Casimir bounds for Fe₁₅ as a ring of 5 diamonds

Sites 1, 4, 7, 10, 13 are Fe³⁺ (s = 5/2); sites 2, 3, 5, 6, 8, 9, 11, 12, 14, 15 are Fe²⁺ (s = 2). H = Σ J Sᵢ·Sⱼ over 25 bonds (model values, cm⁻¹):
J = 10 on 1–2, 1–3, 1–14, 1–15, 2–4, 3–4, 4–5, 4–6, 5–7, 6–7, 7–8, 7–9, 8–10, 9–10, 10–11, 10–12, 11–13, 12–13, 13–14, 13–15
J = 4 on 2–3, 5–6, 8–9, 11–12, 14–15
Bound E₀, the lowest of its 7.6×10¹⁰ energies, by splitting H into solvable pieces.

Bounds, including those in the coupled state's steps, are rounded outwards (lower ones down, upper ones up). Gaps, the slack and its shares come from the printed numbers.

If H is a sum of pieces, E₀ is at least the sum of their lowest eigenvalues. S(A) sums the spins on the sites A, so S(A)² = Σ s(s+1) + 2Σ Sᵢ·Sⱼ. Two such spins of sizes a and b, coupled to c (written a ⊗ b → c), have S(A)·S(B) = [c(c+1) − a(a+1) − b(b+1)]/2. Images are under the 320 symmetries generated by (14 15), (5 6), (11 12), (8 9), (2 3), (2 14)(3 15)(4 13)(5 11)(6 12)(7 10) and (1 4)(5 14)(6 15)(7 13)(8 11)(9 12).

Minimizing each bond, E₀ ≥ −20×10×2×(5/2 + 1) − 5×4×2×(2 + 1) = −1520. That would need S₁·S(2,3,14,15) = −4×7 = −28, below its minimum −22.5.

A star is a site with some of its neighbours. A linear program shares the couplings among stars:
  8 S₁·S(2,3,14,15) ≥ −8×(5/2)×(8 + 1) = −180 [5 images]
  2 S₂·S(1,3,4) ≥ −2×2×(7 + 1) = −32 [10 images]
Pairs in several pieces get their full J: 8 + 2 = 10 on 1–2; 2×2 = 4 on 2–3 (and pairs equivalent by symmetry). So E₀ ≥ −5×180 − 10×32 = −1220. No weights do better: ⟨Sᵢ·Sⱼ⟩ = −5.625 on 1–2; −4.75 on 2–3 (and images) obeys all such inequalities at this energy. But it makes S(1,2,3)² = 20.75 + 2×(−2×5.625 − 4.75) = −11.25, below its minimum 0.75.

Adding triangles:
  8 S₁·S(2,3,14,15) ≥ −8×(5/2)×(8 + 1) = −180 [5 images]
  S(1,2,3)² ≥ (1/2)×(3/2) = 0.75 [10 images]
Pairs in several pieces get their full J: 8 + 2 = 10 on 1–2; 2×2 = 4 on 2–3 (and pairs equivalent by symmetry). Subtract the squares' s(s+1) terms, 10×8.75 + 20×6 = 207.5. So E₀ ≥ −5×180 + 10×0.75 − 207.5 = −1100. Bicliques such as S(1,4)·S(2,3) gain nothing.

S(A)², S(B)² and S(A)·S(B) commute, so mixed pieces are solvable too, bonded or not:
  10 S₁·S(2,3,14,15) + S(2,3,14,15)² is least at 5/2 ⊗ 8 → 11/2: 10×(−22.5) + 72 = −153 [5 images]
  −2 S₂·S₅ ≥ −2×2×2 = −8 [20 images]
Pairs in several pieces get their full J: 2×2 = 4 on 2–3; 2 − 2 = 0 on 2–5 (and pairs equivalent by symmetry). Subtract the squares' s(s+1) terms, 20×6 = 120. So E₀ ≥ −5×153 − 20×8 − 120 = −1045.

Any state's mean energy bounds E₀ from above. A collinear state with 2, 3, 5, 6, 8, 9, 11, 12, 14, 15 down frustrates 2–3, 5–6, 8–9, 11–12, 14–15 and gives −20×50 + 5×16 = −920. In a coupled state Sᵢ acts as gᵢS(A) (projection theorem), with g = 1 at first. Joining A to B adds the energy K times the product S(A)·S(B), where K = Σ J gᵢgⱼ over the bonds between them:
  Align S(2,3,14,15) to 8: g = 1/4, inner bonds 2×4×4 = 32.
  Align S(5,6) to 4: g = 1/2, inner bonds 4×4 = 16.
  Align S(7,13) to 5: g = 1/2.
  Align S(8,9,11,12) to 8: g = 1/4, inner bonds 2×4×4 = 32.
  S₁ with S(2,3,14,15), 5/2 ⊗ 8 → 11/2: product (35.75 − 8.75 − 72)/2 = −22.5, K = 4×10×(1/4) = 10, energy −225; g scales by (8.75 − 22.5)/35.75 = −5/13 and 18/13.
  S(1,2,3,14,15) with S(5,6), 11/2 ⊗ 4 → 19/2: product (99.75 − 35.75 − 20)/2 = 22, K = 0, energy 0; g scales by (35.75 + 22)/99.75 = 11/19 and 8/19.
  S(8,9,11,12) with S₁₀, 8 ⊗ 5/2 → 11/2: product (35.75 − 72 − 8.75)/2 = −22.5, K = 4×10×(1/4) = 10, energy −225; g scales by (72 − 22.5)/35.75 = 18/13 and −5/13.
  S(1,2,3,5,6,14,15) with S₄, 19/2 ⊗ 5/2 → 7: product (56 − 99.75 − 8.75)/2 = −26.25, K = 2×10×(99/494) + 2×10×(4/19) = 2030/247, energy < −215.73; g scales by (99.75 − 26.25)/56 = 21/16 and −5/16.
  S(1…6,14,15) with S(8…12), 7 ⊗ 11/2 → 25/2: product (168.75 − 56 − 35.75)/2 = 38.5, K = 0, energy 0; g scales by (56 + 38.5)/168.75 = 14/25 and 11/25.
  S(1…6,8…12,14,15) with S(7,13), 25/2 ⊗ 5 → 15/2: product (63.75 − 168.75 − 30)/2 = −67.5, K = 2×10×(147/950)×(1/2) + 4×10×(99/650)×(1/2) + 2×10×(14553/98800)×(1/2) > 6.0664, energy < −409.48.
So E₀ ≤ 2×32 + 16 − 2×225 − 215.73 − 409.48 < −995.2, with S = 15/2.

method | certified E₀ | relative gap to −1027.3
25 bonds | ≥ −1520.0 | 48%
+ 95 stars | ≥ −1220.0 | 19%
+ 10 triangles | ≥ −1100.0 | 7.1%
+ 5 bicliques | ≥ −1100.0 | 7.1%
25 pieces as above | ≥ −1045.0 | 1.7%
SDP, ⟨O†O⟩ ≥ 0 for O linear in the spins (8 moments, <0.1 s) | ≥ −1329.2 | 29%
SDP, O quadratic (184 moments, 0.2 s) | ≥ −1028.8 | 0.15%
collinear | ≤ −920.0 | 10%
coupled | ≤ −995.2 | 3.1%
matrix-product state (80 multiplets kept, S = 15/2, 10 s) | ≤ −1027.3 | 0

Uncertified ⟨Sᵢ·Sⱼ⟩, averaged over images, in the matrix-product state (coupled state in brackets): −5.54 (−5.38) on 1–2, 4.00 (4.00) on 2–3. The last split's slack, −1027.3 + 1045 = 17.7, divides among its pieces by how far their means in that state (from unrounded correlations) exceed their minima:
piece | mean | minimum | share with images
10 S₁·S(2,3,14,15) + S(2,3,14,15)² | −151.04 | −153 | 55%
−2 S₂·S₅ | −7.606 | −8 | 45%